A Delsarte–Yudin test of the axes through an eigenspace embedding of the point graph of a generalized quadrangle of order (6, 4) as a ground state of 1/r² on ℝP⁸⁹

N = 175 undirected axes in ℝ⁹⁰ act as classical particles. Two at an angle θ have the distance r = sin θ. The energy E sums 1/r² over all 15225 pairs, and E₀ is its minimum. The candidate is the axes through the vertices of the point graph of a generalized quadrangle of order (6, 4), which is distance-regular with intersection array {30, 24; 1, 5}, projected on the eigenspace −5 of its adjacency matrix and normalized.

Bounds are rounded outwards (lower ones down, upper ones up). Unlike other decimals, differences from a bound (also as percentages) use its printed value.

A vertex has 30, 144 others at graph distances 1, 2. The eigenvalue equation for the inner products t_i at distance i reads 30t₁ = −5, 1 + 5t₁ + 24t₂ = −5t₁, so they are −1/6, 1/36. Their squares sum to 35/18 over all vertices, which confirms the dimension 175/(35/18) = 90. For axes these inner products are squared.

With t = cos²θ, a pair has f(t) = 1/(1 − t). The zonal polynomials of ℝP⁸⁹ are P₁ = (90t − 1)/89, P₂ = (8648t² − 552t + 3)/8099, P₃ = (294784t³ − 45120t² + 1410t − 5)/251069, … Decimals are calculated from unrounded values, and then rounded.
t | partners n | f | P₁ | P₂ | P₃
1/1296 | 144 | 1296/1295 | −67/6408 | 0.00031846 | −1.5688×10⁻⁵
1/36 | 30 | 36/35 | 3/178 | −131/187434 | 1181/52294086
So E/N = ½ Σ n f = 113292/1295. The candidate's structure factors S_k = 1 + Σ n P_k are S₁ = 0, S₂ = 1.0249, S₃ = 0.99842, so it's a 1-design. Any configuration's S_k are sums of squares, and for h = Σ c_k P_k,
2E/N = 175c₀ − h(1) + Σ n (f − h) + Σ_(k≥1) c_k S_k.
A bound needs h ≤ f and c₁, c₂, … ≥ 0.

Interpolating f at its own 1/1296, 1/1296, 1/36, 1/36 gives Newton coefficients 1296/1295, 1.001545, 1.0301606, 1.0595937, and h = 1.0114935 + 1.0571786 P₁ + 1.0875539 P₂ + 0.90246125 P₃. It proves E₀/N ≥ 86.476, and misses the candidate by (c₂S₂ + c₃S₃)/2 ≈ 1.01.

With S₁ = 0 the 174 partners have the mean t = 17/3132, so Jensen's inequality suggests a tangent nearby. At t = 1/184, f = 184/183 and f′ = 33856/33489, so the tangent is h = 1.011203 + 0.99972595 P₁. The slack f − h = (33856/33489)(t − 1/184)²/(1 − t) is nonnegative on [0, 1). Hence E₀/N ≥ (175c₀ − h(1))/2 ≈ (175 × 1.011203 − 368/183)/2, and
87.47479 ≤ E₀/N ≤ 87.48417.

These bounds differ by 0.00938, which is 1.8% of the 0.516 saved over random positions. Of the slack, 16.9% comes from t = 1/1296 and 83.1% from t = 1/36.